Raising a lower bound with T1 and T2 operators, a few at a time: two empty orbitals and two lone pairs of the anion [CH2-]NB=CO with its B–C4 bond stretched to 3.10 Å

The anion C₂H₅BNO⁻ (SMILES [CH2-]NB=CO, with its heavy atoms numbered from the left), with its B–C4 bond stretched from 1.41 to 3.10 Å. We keep 4 electrons in 4 localized RHF/6-31G orbitals, and freeze the other 34. Filled in the mean field: 1 = sp(B), 2 = p(C4). Empty: 3 = p(B), 4 = p′(C4).

Let a_p and b_p remove an up and a down electron from orbital p, and E_pq = a_p†a_q + b_p†b_q. Then H = Σ h_pq E_pq + ½ Σ (pq|rs) (E_pq E_rs − δ_qr E_ps) is defined by these rounded integrals, with h_pq = h_qp and (pq|rs) = (qp|rs) = (rs|pq). Any others are set to zero. That can drop small repulsion integrals, apart from their mean field, which we add to h. With that and the rounding, this H is only a model of the active space. Energies are in millihartree.
h11 = −1107, h22 = −1149, h33 = −737, h44 = −1128, h14 = 100, h23 = 15, h34 = 4
(11|11) = 448, (11|22) = 231, (11|33) = 406, (11|44) = 288, (22|22) = 558, (22|33) = 168, (22|44) = 501, (33|33) = 479, (33|44) = 213, (44|44) = 576
(12|12) = 6, (13|13) = 66, (14|14) = 57, (23|23) = 3, (24|24) = 29, (34|34) = 8
(11|14) = 61, (11|23) = 9, (22|14) = −86, (22|23) = −27, (33|13) = −4, (33|14) = 77, (33|23) = 14, (44|13) = 2, (44|14) = −89, (44|23) = −20
(12|13) = 6, (12|24) = −10, (12|34) = 2, (13|34) = 23, (14|23) = 9, (24|34) = −2

E₀ is the lowest energy of this finite-basis H for 4 electrons with total spin 0. ⟨H⟩ is linear in the moments γ_pq = ⟨E_pq⟩ and Γ(pq|rs) = ⟨E_pq E_rs⟩ − δ_qr γ_ps, the spin-free one- and two-electron reduced density matrices (RDMs). As H is real, we can take the state to be real, with γ_pq = γ_qp and Γ(pq|rs) = Γ(rs|pq) = Γ(qp|sr). Minimizing ⟨H⟩ over all values of the moments that meet a chosen set of necessary conditions is a semidefinite program, and gives a lower bound (the variational 2-RDM method, or bootstrap).

Our operators are the excitations E_pq, the triplet excitations M_pq = √6 b_p†a_q, the singlet pairs S_pq = b_q a_p + b_p a_q, the triplet pairs T_pq = √6 a_q a_p, the hole pairs S† and T†, and c_p = √2 a_p and c†. The square roots only clear fractions. Averaging a state over all directions of its spin leaves γ and Γ unchanged, so we always do so, for trial states too. Then γ and Γ determine the averages of our operators' products, through ⟨a_p†a_q⟩ = γ_pq/2, ⟨a_p†b_r†b_s a_q⟩ = [2Γ(pq|rs) + Γ(ps|rq)]/6 and ⟨a_p†a_r†a_s a_q⟩ = [Γ(pq|rs) − Γ(ps|rq)]/6, and the same with a and b exchanged.

The N-representability conditions that we impose are:
- Sum rules, two for the number of electrons and one for the total spin: Σ γ_pp = 4, Σ_r Γ(pq|rr) = 3γ_pq and Σ_r Γ(pr|rq) = 0.
- The square O†O has ⟨O†O⟩ ≥ 0 for every real combination O of the operators in a chosen basis, so that their moment matrix ⟨A†B⟩ is positive semidefinite. It has a block for each type of operator, and the constant 1 counts as type E. Complete blocks give the P (S, T), Q (S†, T†) and G (E, M) conditions.

For a cubic operator O, the three-body terms cancel in the anticommutator {O†, O} = O†O + OO†, which we take as its square. So ⟨{O†, O}⟩ ≥ 0 is one more condition on the same moments (Erdahl). Cubic operators in the basis get blocks of their own, with entries ⟨{A†, B}⟩. The blocks Ec and Ma hold the products E_pq c_r (spin 1/2) and M_pq a_r (spin 3/2), and if complete they give the T2 condition. Sc and Ta hold S_pq c_r (spin 1/2) and T_pq a_r (spin 3/2), and give T1. Not all are independent, as S_pq c_r + S_qr c_p + S_rp c_q = 0. As in the T2′ condition, block Ec can also take linear operators L′ and L″, through ⟨(O + L′)†(O + L′) + (O + L″)(O + L″)†⟩ ≥ 0.

This H is small enough to diagonalize, so we do that first. To make a trial state, we take the main kets of the exact lowest state, and optimize and round their amplitudes. This trial state, which we don't normalize, gives an upper bound. In its kets, pq creates the singlet pair a_p†b_q† + a_q†b_p†, and pp creates a_p†b_p†.
ψ = 100|11 22⟩ − 15|11 44⟩ − 12|22 33⟩ − 8|14 23⟩ + 6|11 23⟩ − 5|22 44⟩ − 3|13 24⟩ − 2|14 22⟩ + 2|33 44⟩ − |23 44⟩
Its energy is U ≈ −2611.519, and its correlation energy, counted from its first ket, is 17.5. The orbitals hold 1.95, 1.93, 0.05 and 0.07 electrons. By the gap we mean U minus the lower bound, and by a gain or loss a rise or fall of the lower bound. We also use E₀ to judge our progress and decide when to stop.

We start with every linear and quadratic operator in the basis. The bound is then −2618.39.

At each step we look for single operators or small groups that would rule out the current minimizer, and shortlist them, mainly by cheap estimates that use ψ. We try each candidate by solving again, and keep the one that raises the bound most per operator. Those that we show or work through are picked afterwards: the winner, and a sample that favours large gains and violations. Choices are made before rounding, and ties or very near ties are broken arbitrarily. Gains, losses and computed bounds follow from the rounded gaps, so a very small gain or loss shows as zero. Moments, matrix entries, weights and other diagnostics are each rounded from unrounded values, so they can disagree in the last digits, or show as zero when small. Numbers are computed in floating point unless they are called proved. Proved bounds are rounded outwards, and the windows between them come from the printed numbers, as do percentages. By the minimizer we mean the optimal moments, taken near their analytic centre if they aren't unique.

The dual solution is a certificate: it writes ⟨H⟩ as the bound plus nonnegative terms, such as weighted squares. A term's slack is its value in ψ, so the slacks add up to the gap and show where the bound, or ψ, falls short. In a tight certificate, an operator's square can therefore have a large weight only if the operator nearly annihilates ψ. A certificate's split into squares isn't unique, so squares that we quote in different places can come from different splits. If a square averages to −v at the minimizer, forcing it up to zero should raise the bound by about kv²/2, where k is its stiffness. A new operator often gains more than that, since it allows other squares too. One extra solve gives the stiffness of every square: 1/k = gᵀ(∇²Φ)⁻¹g, where g is the gradient of that average with respect to the independent moments, and Φ = −μ Σ log det is the interior-point solver's barrier, summed over the blocks and scalar inequalities, at the central path's point with μ = gap/200.

Step 1. The gap is 6.87. We try 22 candidates, and show 11.
Slack in each block or other part of the certificate, leaving out any that rounds to zero: E 2.7, M 1.9, S 0.8, S† 1.3, T 0.1, T† 0.1.
Terms with most slack, taking at most one from each block: the square of E44 + E22 − 0.69 E14 − 2.13 + … with weight 181 has 2.6; the square of M12 + 0.8 M21 + 0.3 M43 + 0.21 M34 + … with weight 6.6 has 1.3.
(a) The minimizer has γ33 = 0.11 (0.05 in ψ). For A = S33c1,
⟨{A†, A}⟩ = 8 − 4γ11 − 8γ33 + 4Γ(11|33) + 4Γ(33|33) = −0.066
So O = A has ⟨{O†, O}⟩ = −0.066, against 0.022 in ψ.
Adding S33c1 would give the enlarged matrix the lowest eigenvalue −0.066, whose eigenvector's square has stiffness 260, which suggests a gain of 0.57. It gains 0.62.
(b) The minimizer has Γ(33|44) = 0.12 (0.02 in ψ) and Γ(23|32) = 0.06 (−0.01 in ψ; coefficient 3 in ⟨H⟩, counting every term with this moment). For A = M32a4, B = M42a3 and C = M23a4,
⟨{A†, A}⟩ = 3γ33 − 2Γ(22|33) + Γ(22|44) − Γ(23|32) − Γ(24|42) − 2Γ(33|44) − Γ(34|43) = −0.05
⟨{A†, B}⟩ = −3Γ(34|34) = −0.09, ⟨{B†, B}⟩ = 3γ44 + Γ(22|33) − 2Γ(22|44) − Γ(23|32) − Γ(24|42) − 2Γ(33|44) − Γ(34|43) = 0.10
⟨{A†, C}⟩ = −3Γ(23|23) = −0.09, ⟨{B†, C}⟩ = 3Γ(24|24) = −0.78, ⟨{C†, C}⟩ = 3γ22 − 2Γ(22|33) − 2Γ(22|44) − Γ(23|32) − Γ(24|42) + Γ(33|44) − Γ(34|43) = 5.48
So O = A + 0.8B + 0.1C has ⟨{O†, O}⟩ = −0.22, against 0.015 in ψ.
Adding M23a4, M32a4 and M42a3 would give eigenvalue −0.13 and stiffness 300, so we expect 2.5. They gain 2.90, and separately they gain 0.00, 0.62 and 0.00.
(c) The minimizer has γ33 = 0.11 (0.05 in ψ) and γ44 = 0.11 (0.07 in ψ). For A = S33c1, B = S44c1 and C = S22c1,
⟨{A†, A}⟩ = 8 − 4γ11 − 8γ33 + 4Γ(11|33) + 4Γ(33|33) = −0.07
⟨{A†, B}⟩ = 4Γ(34|34) = 0.12, ⟨{B†, B}⟩ = 8 − 4γ11 − 8γ44 + 4Γ(11|44) + 4Γ(44|44) = 0.14
⟨{A†, C}⟩ = 4Γ(23|23) = 0.12, ⟨{B†, C}⟩ = 4Γ(24|24) = −1.04, ⟨{C†, C}⟩ = 8 − 4γ11 − 8γ22 + 4Γ(11|22) + 4Γ(22|22) = 7.31
So O = A − 0.8B − 0.1C has ⟨{O†, O}⟩ = −0.29, against 0.021 in ψ.
Adding S22c1, S33c1 and S44c1 would give eigenvalue −0.18 and stiffness 170, so we expect 2.8. They gain 2.90, and separately they gain 0.00, 0.62 and 0.00.
Gains from other candidates: E21c3 and E23c1 → 0.82; M12a3 and M21a3 → 1.61; M12a3, M21a3 and M23a4 → 1.80; M21a3 → 0.51; M32a4 → 0.62; S11c4 and S22c4 → 1.61; S22c4 → 0.51; S33c1 and S44c1 → 1.54.
We keep M23a4, M32a4 and M42a3. To see why M42a3 and M23a4 go together, note that (M42a3)†|11 44⟩ = (M23a4)†|11 22⟩. These kets have amplitudes −15 and 100 in ψ, so they cancel in the adjoint of M42a3 + 0.15 M23a4. Its square averages to 0.077 in ψ, against 0.21 for M42a3 alone. The new certificate has M23a4 in the square of M32a4 + 0.73 M42a3 + 0.1 M23a4, with weight 22, and its cross terms with M23a4 supply 10 of the coefficient 29 of Γ(24|24) in ⟨H⟩.

Step 2. The gap is 3.97. We try 26 candidates, and show 9.
(a) The minimizer has Γ(44|44) = 0.077 (0.048 in ψ) and Γ(14|41) = −0.004 (−0.028 in ψ; coefficient 57 in ⟨H⟩). For A = M41a4 and B = M32a4,
⟨{A†, A}⟩ = 3γ44 − Γ(11|44) − 2Γ(14|41) − 3Γ(44|44) = −0.007
⟨{A†, B}⟩ = −2Γ(12|34) − Γ(14|32) = 0.034, ⟨{B†, B}⟩ = 3γ33 − 2Γ(22|33) + Γ(22|44) − Γ(23|32) − Γ(24|42) − 2Γ(33|44) − Γ(34|43) = 0.03
So O = A − 0.6B has ⟨{O†, O}⟩ = −0.037, against 0.0059 in ψ.
Adding M41a4 would give eigenvalue −0.044 and stiffness 370, so we expect 0.36. It gains 0.40.
(b) The minimizer has Γ(11|14) = −0.13 (−0.05 in ψ; coefficient 122 in ⟨H⟩) and γ11 = 1.91 (1.95 in ψ). For A = M11a2 and B = M12a4,
⟨{A†, A}⟩ = 3γ11 − 3Γ(11|11) − Γ(11|22) − 2Γ(12|21) = 0.069
⟨{A†, B}⟩ = 3Γ(11|14) + Γ(12|24) − Γ(14|22) = −0.100, ⟨{B†, B}⟩ = 3γ11 − 2Γ(11|22) − 2Γ(11|44) − Γ(12|21) − Γ(14|41) + Γ(22|44) − Γ(24|42) = 0.067
So O = A + B has ⟨{O†, O}⟩ = −0.064, against 0.015 in ψ.
Adding M11a2 and M12a4 would give eigenvalue −0.032 and stiffness 1300, so we expect 0.67. They gain 0.82, and separately they gain 0.00 and 0.00.
(c) The minimizer has Γ(11|14) = −0.13 (−0.05 in ψ; coefficient 122 in ⟨H⟩) and Γ(11|11) = 1.87 (1.93 in ψ). For A = S11c3 and B = S14c3,
⟨{A†, A}⟩ = 8 − 8γ11 − 4γ33 + 4Γ(11|11) + 4Γ(11|33) = 0.089
⟨{A†, B}⟩ = −4γ14 + 4Γ(11|14) + 2Γ(14|33) = −0.143, ⟨{B†, B}⟩ = 4 − 2γ11 − 2γ33 − 2γ44 + Γ(11|33) + 2Γ(11|44) + 2Γ(14|41) + Γ(33|44) = 0.13
So O = A + 0.9B has ⟨{O†, O}⟩ = −0.063, against 0.025 in ψ.
Adding S11c3 and S14c3 would give eigenvalue −0.033 and stiffness 950, so we expect 0.52. They gain 0.58, though neither helps alone.
Gains from other candidates: M11a2, M12a4 and M21a4 → 1.16; M11a4 → 0.27; M21a3 → 0.01; M22a4 → 0.22; M31a3 → 0.09; M32a3 → 0.12.
We keep M11a2 and M12a4. Since M12a4 puts an electron into the nearly full sp(B), and its adjoint puts an electron into the nearly full p(C4), both nearly annihilate ψ, and its square averages to only 0.035 there. The new certificate has M12a4 in the square of M12a4 + 0.9 M11a2 − 0.06 M32a4 + …, with weight 26, and its cross terms with M12a4 supply −47 of the coefficient −172 of Γ(14|22) in ⟨H⟩.

Step 3. The gap is 3.15. We try 26 candidates, and show 10.
Terms with most slack: the square of E22 + 0.92 E44 − 0.74 E14 − 2.12 + … with weight 108 has 1.2; the square of S11† + 0.12 S33† + 0.1 S44† + 0.07 S23† + … with weight 45 has 0.43; the square of M12a4 + 0.9 M11a2 − 0.07 M32a4 + … with weight 26 has 0.36.
(a) The minimizer has Γ(44|44) = 0.072 (0.048 in ψ) and Γ(12|34) = −0.026 (−0.008 in ψ; coefficient 4 in ⟨H⟩). For A = M41a4 and B = M32a4,
⟨{A†, A}⟩ = 3γ44 − Γ(11|44) − 2Γ(14|41) − 3Γ(44|44) = −0.007
⟨{A†, B}⟩ = −2Γ(12|34) − Γ(14|32) = 0.029, ⟨{B†, B}⟩ = 3γ33 − 2Γ(22|33) + Γ(22|44) − Γ(23|32) − Γ(24|42) − 2Γ(33|44) − Γ(34|43) = 0.02
So O = A − 0.7B has ⟨{O†, O}⟩ = −0.038, against 0.0063 in ψ.
Adding M41a4 would give eigenvalue −0.038 and stiffness 270, so we expect 0.19. It gains 0.18.
(b) The minimizer has Γ(11|14) = −0.10 (−0.05 in ψ; coefficient 122 in ⟨H⟩) and γ11 = 1.920 (1.948 in ψ). For A = M12a4, B = M11a2 and C = M41a2,
⟨{A†, A}⟩ = 3γ11 − 2Γ(11|22) − 2Γ(11|44) − Γ(12|21) − Γ(14|41) + Γ(22|44) − Γ(24|42) = 0.059
⟨{A†, B}⟩ = 3Γ(11|14) + Γ(12|24) − Γ(14|22) = −0.066, ⟨{B†, B}⟩ = 3γ11 − 3Γ(11|11) − Γ(11|22) − 2Γ(12|21) = 0.073
⟨{A†, C}⟩ = 3Γ(14|14) = −0.55, ⟨{B†, C}⟩ = 3γ14 − 3Γ(11|14) − Γ(12|24) − 2Γ(14|22) = 0.24, ⟨{C†, C}⟩ = 3γ44 + Γ(11|22) − 2Γ(11|44) − Γ(12|21) − Γ(14|41) − 2Γ(22|44) − Γ(24|42) = 5.56
So O = A + 0.5B + 0.1C has ⟨{O†, O}⟩ = −0.019, against 0.029 in ψ.
Adding M41a2 would give eigenvalue −0.017 and stiffness 1400, so we expect 0.20. It gains 0.43.
(c) The minimizer has Γ(22|22) = 1.84 (1.91 in ψ) and γ44 = 0.102 (0.067 in ψ). For A = S22c4, B = S11c4 and C = S33c4,
⟨{A†, A}⟩ = 8 − 8γ22 − 4γ44 + 4Γ(22|22) + 4Γ(22|44) = −0.004
⟨{A†, B}⟩ = 4Γ(12|12) = 0.102, ⟨{B†, B}⟩ = 8 − 8γ11 − 4γ44 + 4Γ(11|11) + 4Γ(11|44) = 0.20
⟨{A†, C}⟩ = 4Γ(23|23) = −0.02, ⟨{B†, C}⟩ = 4Γ(13|13) = −0.84, ⟨{C†, C}⟩ = 8 − 8γ33 − 4γ44 + 4Γ(33|33) + 4Γ(33|44) = 7.33
So O = A − 0.6B − 0.1C has ⟨{O†, O}⟩ = −0.078, against 0.020 in ψ.
Adding S11c4, S22c4 and S33c4 would give eigenvalue −0.063 and stiffness 120, so we expect 0.24. They gain 0.23, and separately they gain 0.00, 0.01 and 0.00.
Gains from other candidates: M11a3 → 0.09; M11a4, M12a3 and M21a3 → 0.36; M21a4 → 0.34; M31a2 → 0.12; M31a4 → 0.05; M41a3 → 0.07; S11c4 and S22c4 → 0.13.
We keep M41a2, which takes two electrons from sp(B) and p(C4) and puts one into p′(C4). Note that M12a4|22 44⟩ = M41a2|11 22⟩. These kets have amplitudes −5 and 100 in ψ, so they cancel in M12a4 + 0.05 M41a2. Its square averages to 0.020 in ψ, against 0.035 for M12a4 alone. The new certificate has M41a2 in the square of M12a4 + 0.78 M11a2 + 0.04 M41a2 − 0.04 M32a4 + …, with weight 32.

Step 4. The gap is 2.722. We try 25 candidates, and show 10.
(a) The minimizer has Γ(22|22) = 1.82 (1.91 in ψ) and γ44 = 0.102 (0.067 in ψ). For A = S22c4, B = S11c4 and C = S33c4,
⟨{A†, A}⟩ = 8 − 8γ22 − 4γ44 + 4Γ(22|22) + 4Γ(22|44) = −0.004
⟨{A†, B}⟩ = 4Γ(12|12) = 0.093, ⟨{B†, B}⟩ = 8 − 8γ11 − 4γ44 + 4Γ(11|11) + 4Γ(11|44) = 0.19
⟨{A†, C}⟩ = 4Γ(23|23) = −0.04, ⟨{B†, C}⟩ = 4Γ(13|13) = −0.84, ⟨{C†, C}⟩ = 8 − 8γ33 − 4γ44 + 4Γ(33|33) + 4Γ(33|44) = 7.25
So O = A − 0.6B − 0.1C has ⟨{O†, O}⟩ = −0.068, against 0.020 in ψ.
Adding S11c4, S22c4 and S33c4 would give eigenvalue −0.057 and stiffness 150, so we expect 0.24. They gain 0.225, and separately they gain 0.000, 0.002 and 0.000.
(b) The minimizer has γ22 = 1.89 (1.93 in ψ) and Γ(12|21) = −1.82 (−1.88 in ψ; coefficient 6 in ⟨H⟩). For A = M21a3, B = M22a4 and C = M23a4,
⟨{A†, A}⟩ = 3γ22 − 2Γ(11|22) + Γ(11|33) − Γ(12|21) − Γ(13|31) − 2Γ(22|33) − Γ(23|32) = −0.003
⟨{A†, B}⟩ = Γ(12|34) − Γ(14|32) = −0.047, ⟨{B†, B}⟩ = 3γ22 − 3Γ(22|22) − Γ(22|44) − 2Γ(24|42) = 0.25
⟨{A†, C}⟩ = Γ(12|24) + Γ(13|34) + 2Γ(14|22) − Γ(14|33) = −0.24, ⟨{B†, C}⟩ = −3Γ(22|23) + Γ(23|44) − Γ(24|43) = −0.62, ⟨{C†, C}⟩ = 3γ22 − 2Γ(22|33) − 2Γ(22|44) − Γ(23|32) − Γ(24|42) + Γ(33|44) − Γ(34|43) = 5.44
So O = A + 0.3B + 0.1C has ⟨{O†, O}⟩ = −0.040, against 0.029 in ψ.
Adding M21a3 and M22a4 would give eigenvalue −0.050 and stiffness 480, so we expect 0.60. They gain 0.663, and separately they gain 0.045 and 0.312.
Gains from other candidates: M21a3, M22a4 and M31a2 → 0.823; M22a3 → 0.055; M22a4 → 0.312; M31a2 → 0.257; M31a3 → 0.101; M41a3 → 0.100; M41a4 → 0.297; S11c4 and S22c4 → 0.139.
We keep M21a3 and M22a4.

Step 5. The gap is 2.059. We try 23 candidates, and show 10.
Terms with most slack: the square of E22 + 0.96 E44 − 0.94 E14 − 2.18 + … with weight 69 has 0.7; the square of M12a4 + 0.72 M11a2 + 0.04 M41a2 − 0.04 M32a4 + … with weight 40 has 0.32.
(a) The minimizer has γ22 = 1.90 (1.93 in ψ) and Γ(22|33) = 0.103 (0.079 in ψ). For A = M21a3, B = M22a4, C = M23a4 and D = M31a2,
⟨{A†, A}⟩ = 3γ22 − 2Γ(11|22) + Γ(11|33) − Γ(12|21) − Γ(13|31) − 2Γ(22|33) − Γ(23|32) = 0.0204
⟨{A†, B}⟩ = Γ(12|34) − Γ(14|32) = −0.0251, ⟨{B†, B}⟩ = 3γ22 − 3Γ(22|22) − Γ(22|44) − 2Γ(24|42) = 0.202
⟨{A†, C}⟩ = Γ(12|24) + Γ(13|34) + 2Γ(14|22) − Γ(14|33) = −0.173, ⟨{B†, C}⟩ = −3Γ(22|23) + Γ(23|44) − Γ(24|43) = −0.606, ⟨{C†, C}⟩ = 3γ22 − 2Γ(22|33) − 2Γ(22|44) − Γ(23|32) − Γ(24|42) + Γ(33|44) − Γ(34|43) = 5.44
⟨{A†, D}⟩ = −3Γ(23|23) = 0.037, ⟨{B†, D}⟩ = Γ(13|24) + 2Γ(14|23) = −0.63, ⟨{C†, D}⟩ = 0, ⟨{D†, D}⟩ = 3γ33 + Γ(11|22) − 2Γ(11|33) − Γ(12|21) − Γ(13|31) − 2Γ(22|33) − Γ(23|32) = 5.44
So O = A + 0.6B + 0.1C + 0.06D has ⟨{O†, O}⟩ = −0.011, against 0.012 in ψ.
Adding M31a2 would give eigenvalue −0.013 and stiffness 2000, so we expect 0.17. It gains 0.160.
(b) The minimizer has γ11 = 1.923 (1.948 in ψ) and Γ(11|23) = 0.40 (0.23 in ψ; coefficient 18 in ⟨H⟩). For A = M12a4, B = M13a4 and C = M41a2,
⟨{A†, A}⟩ = 3γ11 − 2Γ(11|22) − 2Γ(11|44) − Γ(12|21) − Γ(14|41) + Γ(22|44) − Γ(24|42) = 0.073
⟨{A†, B}⟩ = −2Γ(11|23) − Γ(12|31) + Γ(23|44) − Γ(24|43) = −0.59, ⟨{B†, B}⟩ = 3γ11 − 2Γ(11|33) − 2Γ(11|44) − Γ(13|31) − Γ(14|41) + Γ(33|44) − Γ(34|43) = 5.49
⟨{A†, C}⟩ = 3Γ(14|14) = −0.42, ⟨{B†, C}⟩ = 0, ⟨{C†, C}⟩ = 3γ44 + Γ(11|22) − 2Γ(11|44) − Γ(12|21) − Γ(14|41) − 2Γ(22|44) − Γ(24|42) = 5.49
So O = A + 0.1B + 0.1C has ⟨{O†, O}⟩ = −0.019, against 0.023 in ψ.
Adding M13a4 would give eigenvalue −0.023 and stiffness 1100, so we expect 0.29. It gains 0.480.
Gains from other candidates: M12a3 → 0.045; M31a4 → 0.011; M32a3 → 0.056; M33a4 → 0.054; M41a3 → 0.347; S11c2, S11c3 and S12c4 → 0.054; S11c2, S11c3 and S44c2 → 0.185; S12c4 and S14c2 → 0.009.
We keep M13a4, which takes two electrons from p(B) and p′(C4) and puts one into sp(B). Note that (M12a4)†|11 23⟩ = −(M13a4)†|11 22⟩. These kets have amplitudes 6 and 100 in ψ, so they cancel in the adjoint of M12a4 + 0.06 M13a4. Its square averages to 0.015 in ψ, against 0.035 for M12a4 alone. The new certificate has M13a4 in the square of M12a4 + 0.55 M11a2 + 0.05 M41a2 + 0.04 M13a4 + …, with weight 47, and its cross terms with M13a4 supply −3.3 of the coefficient −4 of Γ(24|43) in ⟨H⟩.

Step 6. The gap is 1.579. We try 23 candidates, and show 6.
add | lowest eigenvector of the enlarged matrix | eigenvalue −v | eigenvector's square in ψ | k | kv²/2 | gain
M12a3 | 0.9 M21a3 + 0.4 M12a3 − 0.2 M32a4 − 0.2 M42a3 + … | −0.010 | 0.010 | 770 | 0.039 | 0.054
M31a4 | 0.7 M11a2 + 0.6 M12a4 − 0.4 M31a4 + 0.09 M21a3 + … | −0.012 | 0.0037 | 1600 | 0.12 | 0.222
M31a4, M42a4 | 0.7 M12a4 + 0.5 M42a4 − 0.4 M31a4 + 0.2 M11a2 + … | −0.020 | 0.0025 | 830 | 0.17 | 0.523
M41a4 | 0.8 M41a4 − 0.4 M32a4 − 0.3 M21a3 − 0.1 M22a4 + … | −0.014 | 0.0006 | 1900 | 0.19 | 0.203
S24c1 | S24c1 | −0.0028 | 0.0022 | 550 | 0.002 | 0.002
S24c1, S44c2 | 0.9 S24c1 + 0.3 S44c2 | −0.015 | 0.0013 | 550 | 0.062 | 0.048
We keep M31a4 and M42a4.

Step 7. The gap is 1.056. We try 22 candidates, and show 9.
Slack by part: E 0.48, M 0.24, S 0.20, S† 0.04, Ma 0.10.
(a) The minimizer has γ22 = 1.908 (1.932 in ψ) and Γ(23|32) = 0.015 (−0.007 in ψ; coefficient 3 in ⟨H⟩). For A = M22a3, B = M12a4 and C = M42a4,
⟨{A†, A}⟩ = 3γ22 − 3Γ(22|22) − Γ(22|33) − 2Γ(23|32) = 0.007
⟨{A†, B}⟩ = −2Γ(12|34) − Γ(14|32) = 0.0162, ⟨{B†, B}⟩ = 3γ11 − 2Γ(11|22) − 2Γ(11|44) − Γ(12|21) − Γ(14|41) + Γ(22|44) − Γ(24|42) = 0.062
⟨{A†, C}⟩ = −Γ(23|44) − 2Γ(24|43) = 0.004, ⟨{B†, C}⟩ = 3γ14 − Γ(12|24) − 2Γ(14|22) − 3Γ(14|44) = −0.072, ⟨{C†, C}⟩ = 3γ44 − Γ(22|44) − 2Γ(24|42) − 3Γ(44|44) = 0.122
So O = A − 0.7B − 0.4C has ⟨{O†, O}⟩ = −0.0093, against 0.0092 in ψ.
Adding M22a3 would give eigenvalue −0.0088 and stiffness 1400, so we expect 0.054. It gains 0.118.
(b) The minimizer has γ22 = 1.908 (1.932 in ψ) and Γ(24|42) = −0.037 (−0.023 in ψ; coefficient 29 in ⟨H⟩). For A = M22a3, B = M43a4 and C = M41a3,
⟨{A†, A}⟩ = 3γ22 − 3Γ(22|22) − Γ(22|33) − 2Γ(23|32) = 0.007
⟨{A†, B}⟩ = Γ(22|44) + 2Γ(24|42) = −0.032, ⟨{B†, B}⟩ = 3γ44 − Γ(33|44) − 2Γ(34|43) − 3Γ(44|44) = 0.049
⟨{A†, C}⟩ = −2Γ(12|24) − Γ(14|22) = −0.013, ⟨{B†, C}⟩ = Γ(13|34) − Γ(14|33) + 3Γ(14|44) = 0.060, ⟨{C†, C}⟩ = 3γ44 + Γ(11|33) − 2Γ(11|44) − Γ(13|31) − Γ(14|41) − 2Γ(33|44) − Γ(34|43) = 0.06
So O = A + B − 0.6C has ⟨{O†, O}⟩ = −0.043, against 0.0031 in ψ.
Adding M22a3, M41a3 and M43a4 would give eigenvalue −0.025 and stiffness 490, so we expect 0.15. They gain 0.280, and separately they gain 0.118, 0.014 and 0.014.
Gains from other candidates: M11a3 → 0.025; M22a3 and M43a4 → 0.177; M31a2 → 0.010; M33a4 → 0.007; M41a3 and M43a4 → 0.223; M41a4 → 0.104; S24c1, S34c1 and S44c2 → 0.083.
We keep M22a3, which takes two electrons from p(C4) and p(B) and puts one into p(C4). The new certificate has M22a3 in the square of M12a4 + 0.91 M42a4 − 0.6 M11a2 − 0.3 M22a3 + …, with weight 24, and its cross terms with M22a3 supply 8.9 of the coefficient 18 of Γ(11|23) in ⟨H⟩.

Step 8. The gap is 0.938. We try 22 candidates, and show 11.
Terms with most slack: the square of E14 − 0.85 E44 − 0.85 E22 + 1.85 + … with weight 69 has 0.48; the square of M13 − 0.47 M43 + 0.43 M24 + 0.41 M21 + … with weight 10 has 0.13; the square of S33 + 0.45 S44 + 0.36 S13 + 0.27 S34 + … with weight 68 has 0.10.
(a) The minimizer has γ22 = 1.912 (1.932 in ψ) and Γ(14|22) = −0.12 (−0.08 in ψ; coefficient −172 in ⟨H⟩). For A = M21a3, B = M41a4, C = M22a4 and D = M23a4,
⟨{A†, A}⟩ = 3γ22 − 2Γ(11|22) + Γ(11|33) − Γ(12|21) − Γ(13|31) − 2Γ(22|33) − Γ(23|32) = 0.014
⟨{A†, B}⟩ = −Γ(23|44) − 2Γ(24|43) = 0.0061, ⟨{B†, B}⟩ = 3γ44 − Γ(11|44) − 2Γ(14|41) − 3Γ(44|44) = 0.011
⟨{A†, C}⟩ = Γ(12|34) − Γ(14|32) = −0.020, ⟨{B†, C}⟩ = −2Γ(12|24) − Γ(14|22) = −0.004, ⟨{C†, C}⟩ = 3γ22 − 3Γ(22|22) − Γ(22|44) − 2Γ(24|42) = 0.17
⟨{A†, D}⟩ = Γ(12|24) + Γ(13|34) + 2Γ(14|22) − Γ(14|33) = −0.142, ⟨{B†, D}⟩ = −2Γ(13|24) − Γ(14|23) = 0.180, ⟨{C†, D}⟩ = −3Γ(22|23) + Γ(23|44) − Γ(24|43) = −0.42, ⟨{D†, D}⟩ = 3γ22 − 2Γ(22|33) − 2Γ(22|44) − Γ(23|32) − Γ(24|42) + Γ(33|44) − Γ(34|43) = 5.52
So O = A − B + 0.3C + 0.1D has ⟨{O†, O}⟩ = −0.016, against 0.019 in ψ.
Adding M41a4 would give eigenvalue −0.011 and stiffness 840, so we expect 0.051. It gains 0.053.
(b) The minimizer has γ22 = 1.912 (1.932 in ψ) and Γ(12|21) = −1.844 (−1.877 in ψ; coefficient 6 in ⟨H⟩). For A = M21a3, B = M12a3 and C = M31a2,
⟨{A†, A}⟩ = 3γ22 − 2Γ(11|22) + Γ(11|33) − Γ(12|21) − Γ(13|31) − 2Γ(22|33) − Γ(23|32) = 0.014
⟨{A†, B}⟩ = −3Γ(12|12) = −0.056, ⟨{B†, B}⟩ = 3γ11 − 2Γ(11|22) − 2Γ(11|33) − Γ(12|21) − Γ(13|31) + Γ(22|33) − Γ(23|32) = 0.189
⟨{A†, C}⟩ = −3Γ(23|23) = 0.03, ⟨{B†, C}⟩ = 3Γ(13|13) = −0.67, ⟨{C†, C}⟩ = 3γ33 + Γ(11|22) − 2Γ(11|33) − Γ(12|21) − Γ(13|31) − 2Γ(22|33) − Γ(23|32) = 5.51
So O = A + 0.5B + 0.05C has ⟨{O†, O}⟩ = −0.011, against 0.0061 in ψ.
Adding M12a3 and M31a2 would give eigenvalue −0.019 and stiffness 610, so we expect 0.11. They gain 0.160, and separately they gain 0.038 and 0.014.
Gains from other candidates: M11a3 → 0.059; M11a4 → 0.023; M12a3 → 0.038; M12a3, M31a2 and M41a4 → 0.190; M21a4 → 0.007; M43a4 → 0.059; S11c4, S22c4 and S33c4 → 0.036; S14c2, S24c1 and S44c2 → 0.049; S24c1, S34c1 and S44c2 → 0.066.
We keep M12a3 and M31a2.

Step 9. The gap is 0.778. We try 22 candidates, and show 10.
Slack by part: E 0.40, M 0.14, S 0.11, S† 0.02, Ma 0.11.
(a) The minimizer has Γ(12|21) = −1.848 (−1.877 in ψ; coefficient 6 in ⟨H⟩) and γ22 = 1.914 (1.932 in ψ). For A = M22a3, B = M11a2, C = M42a4 and D = M11a3,
⟨{A†, A}⟩ = 3γ22 − 3Γ(22|22) − Γ(22|33) − 2Γ(23|32) = 0.0095
⟨{A†, B}⟩ = Γ(11|23) + 2Γ(12|31) = −0.0003, ⟨{B†, B}⟩ = 3γ11 − 3Γ(11|11) − Γ(11|22) − 2Γ(12|21) = 0.0564
⟨{A†, C}⟩ = −Γ(23|44) − 2Γ(24|43) = 0.0043, ⟨{B†, C}⟩ = Γ(11|44) + 2Γ(14|41) = 0.0804, ⟨{C†, C}⟩ = 3γ44 − Γ(22|44) − 2Γ(24|42) − 3Γ(44|44) = 0.118
⟨{A†, D}⟩ = −Γ(11|22) − 2Γ(12|21) = −0.0349, ⟨{B†, D}⟩ = −Γ(11|23) − 2Γ(12|31) = 0.0003, ⟨{C†, D}⟩ = 0, ⟨{D†, D}⟩ = 3γ11 − 3Γ(11|11) − Γ(11|33) − 2Γ(13|31) = 0.115
So O = A + 0.6B − 0.4C + 0.3D has ⟨{O†, O}⟩ = −0.0042, against 0.00061 in ψ.
Adding M11a3 would give eigenvalue −0.0035 and stiffness 5500, so we expect 0.034. It gains 0.058.
(b) The minimizer has γ22 = 1.914 (1.932 in ψ) and Γ(24|42) = −0.034 (−0.023 in ψ; coefficient 29 in ⟨H⟩). For A = M22a3, B = M43a4 and C = M41a3,
⟨{A†, A}⟩ = 3γ22 − 3Γ(22|22) − Γ(22|33) − 2Γ(23|32) = 0.010
⟨{A†, B}⟩ = Γ(22|44) + 2Γ(24|42) = −0.0254, ⟨{B†, B}⟩ = 3γ44 − Γ(33|44) − 2Γ(34|43) − 3Γ(44|44) = 0.055
⟨{A†, C}⟩ = −2Γ(12|24) − Γ(14|22) = −0.013, ⟨{B†, C}⟩ = Γ(13|34) − Γ(14|33) + 3Γ(14|44) = 0.054, ⟨{C†, C}⟩ = 3γ44 + Γ(11|33) − 2Γ(11|44) − Γ(13|31) − Γ(14|41) − 2Γ(33|44) − Γ(34|43) = 0.055
So O = A + B − 0.6C has ⟨{O†, O}⟩ = −0.015, against 0.0031 in ψ.
Adding M41a3 and M43a4 would give eigenvalue −0.011 and stiffness 520, so we expect 0.031. They gain 0.088, and separately they gain 0.004 and 0.058.
Gains from other candidates: M11a3 and M41a3 → 0.088; M21a4, M41a3 and M43a4 → 0.157; M33a4 → 0.011; M41a4 → 0.030; M43a4 → 0.058; S13c2, S24c3 and S34c2 → 0.001; S24c1, S34c1 and S44c2 → 0.018; S24c1 and S44c2 → 0.008.
We keep M11a3, which takes two electrons from sp(B) and p(B) and puts one into sp(B).

Step 10. The gap is 0.720. We try 16 candidates, and show 8.
add | eigenvector | −v | in ψ | k | kv²/2 | gain
M21a2 | 0.7 M21a3 − 0.5 M32a4 + 0.3 M12a3 + 0.1 M21a2 + … | −0.00050 | 0.00052 | 9500 | 0.001 | 0.005
M21a4 | 0.9 M12a4 + 0.4 M11a2 + 0.2 M42a4 + 0.1 M21a4 + … | −0.0010 | 0.0013 | 15000 | 0.008 | 0.022
M21a4, M41a3, M43a4 | 0.8 M41a3 − 0.4 M43a4 − 0.3 M22a3 + 0.2 M21a4 + … | −0.0094 | 0.00061 | 860 | 0.038 | 0.099
M33a4 | 0.6 M32a4 − 0.5 M33a4 + 0.3 M21a3 − 0.3 M22a4 + … | −0.0012 | 0.00044 | 1900 | 0.001 | 0.003
M41a3 | 0.7 M41a3 − 0.5 M22a3 − 0.4 M11a3 − 0.1 M11a2 + … | −0.0047 | 0.00084 | 1400 | 0.015 | 0.030
M41a4 | 0.9 M21a3 − 0.4 M41a4 + 0.3 M12a3 − 0.1 M22a3 + … | −0.0015 | 0.00062 | 3700 | 0.004 | 0.008
S24c1, S34c1, S44c2 | 0.9 S24c1 + 0.4 S44c2 + 0.1 S34c1 | −0.0016 | 0.0024 | 890 | 0.001 | 0.001
S24c1, S44c2 | 0.9 S24c1 + 0.4 S44c2 | −0.00035 | 0.0020 | 830 | <0.001 | 0.000
We keep M21a4, M41a3 and M43a4. The new certificate has M21a4 in the square of M41a3 + 0.94 M12a4 + 0.48 M42a4 + 0.23 M21a4 + 0.06 M11a2 + …, with weight 16, and its cross terms with M21a4 supply −11 of the coefficient −20 of Γ(12|42) in ⟨H⟩.

Step 11. The gap is 0.621. We try 9 candidates, and show 4.
add | eigenvector | −v | in ψ | k | kv²/2 | gain
M21a2 | 0.7 M21a3 − 0.6 M32a4 + 0.3 M21a2 + 0.3 M12a3 + … | −0.0021 | 0.00023 | 7900 | 0.017 | 0.040
M31a3, M41a4 | 0.8 M21a3 − 0.4 M41a4 − 0.3 M32a4 + 0.3 M12a3 + … | −0.0026 | 0.00025 | 4400 | 0.015 | 0.043
M33a4 | 0.5 M32a4 + 0.5 M21a3 − 0.5 M33a4 + 0.3 M41a3 + … | −0.00084 | 0.00026 | 5000 | 0.002 | 0.005
M41a4 | 0.9 M21a3 − 0.4 M41a4 + 0.3 M12a3 + 0.08 M22a4 + … | −0.0015 | 0.00032 | 6800 | 0.008 | 0.015
We keep M21a2, which takes two electrons from sp(B) and p(C4) and puts one into p(C4). The new certificate has M21a2 in the square of M32a4 + 0.36 M42a3 − 0.31 M21a3 − 0.15 M21a2 + …, with weight 41.

Step 12. The gap is 0.581. We try 4 candidates.
Terms with most slack: the square of E14 − 0.82 E22 − 0.78 E44 + 1.73 + … with weight 47 has 0.27; the square of M13 + 0.68 M24 − 0.51 M43 + 0.42 M21 + … with weight 7.9 has 0.09.
add | eigenvector | −v | in ψ | k | kv²/2 | gain
M11a4 | 0.6 M32a4 − 0.6 M11a4 − 0.3 M41a3 + 0.2 M42a3 + … | −0.00079 | 0.00018 | 7800 | 0.002 | 0.011
M31a3 | 0.9 M21a3 + 0.3 M12a3 + 0.2 M21a2 + 0.2 M31a3 + … | −0.00021 | 0.00025 | 31000 | 0.001 | 0.003
M33a4 | 0.6 M32a4 + 0.5 M33a4 + 0.4 M22a4 − 0.3 M41a3 + … | −0.00065 | 0.00015 | 13000 | 0.003 | 0.011
M41a4 | 0.9 M21a3 + 0.3 M12a3 − 0.2 M41a4 + 0.2 M32a4 + … | −0.00022 | 0.00026 | 25000 | 0.001 | 0.003
We keep M11a4, which takes two electrons from sp(B) and p′(C4) and puts one into sp(B).

Step 13. The gap is 0.570. We try 2 candidates.
Gains from some candidates: M31a3 → 0.010; M41a4 → 0.010.
We keep M31a3, which takes two electrons from sp(B) and p(B) and puts one into p(B). The new certificate has M31a3 in the square of M21a3 + 0.47 M32a4 + 0.35 M21a2 + 0.23 M31a3 + …, with weight 23.

At step 12 we also tried adding many operators at once and pruning them, but got no better small group. With 21 operators added, the bound is −2612.079 and the gap is 0.560. We stop here, after trying one more step and undoing it, because its best candidate, E11c4, E13c2, E13c3, E14c1, E22c4, E23c4, E24c3, E33c1, E33c4, E41c1, E41c4, E43c2 and E44c4, found by adding many operators at once and pruning them, would gain 0.075, which is only 0.0058 per operator.

To judge what completing one block would gain, we can add up kv²/2 over the negative eigenvectors that it would have at the last minimizer:
block | lowest eigenvalue | Σ kv²/2 | gain
Ec | −0.0090 | 0.58 | 0.439
Ma | 0 | 0 | 0.000
Sc | 0 | 0 | 0.000
Ta | 0 | 0 | 0.000
Completing every cubic block would leave a gap of 0.121.

Call an orbital full if it holds over 1.5 electrons in ψ, empty if under 0.5, and otherwise half-full. This is what the bound loses when a whole class of operators is taken out of the basis, leaving aside the constant and any linear operators:
block | takes electrons from | puts them into | operators | loss
Ma | full, full | full | 2 | 0.229
Ma | empty, full | full | 8 | 1.662
Ma | empty, empty | full | 2 | 0.305
Ma | full, full | empty | 2 | 0.244
Ma | empty, full | empty | 6 | 1.503
Ma | empty, empty | empty | 1 | 0.000

The sum-of-squares certificate for the conditions that we chose, rounded to rational numbers and verified in exact arithmetic, proves E₀ ≥ −2612.079. These are some of its main squares:
weight | operator | slack
64 | S33 + 0.45 S44 + 0.15 S11 + 0.15 S14 + … | 0.03
122 | M11a3 + 0.98 M22a3 − 0.96 M43a4 − 0.08 M41a3 + … | 0.001
36 | M32a4 + 0.39 M42a3 − 0.27 M11a4 + 0.14 M21a3 + … | 0.01
35 | M12a4 + 0.82 M11a2 − 0.48 M41a3 − 0.22 M31a4 + … | 0.04
25 | M21a3 + 0.38 M21a2 + 0.35 M12a3 + 0.33 M11a4 + … | 0.01
25 | M41a3 − 0.56 M43a4 − 0.36 M11a2 + 0.34 M22a3 + … | 0.02
Since M41a3 takes an electron from the nearly empty p(B), and its adjoint puts an electron into the nearly full sp(B), both nearly annihilate ψ, and its square averages to only 0.035 there.

With the trial state, we have proved −2612.079 ≤ E₀ ≤ −2611.518, a window of 0.561, or 3.2% of ψ's correlation energy. Our earlier diagonalization gave E₀ ≈ −2611.634, so the lower bound is off by 0.445 and the upper by 0.116.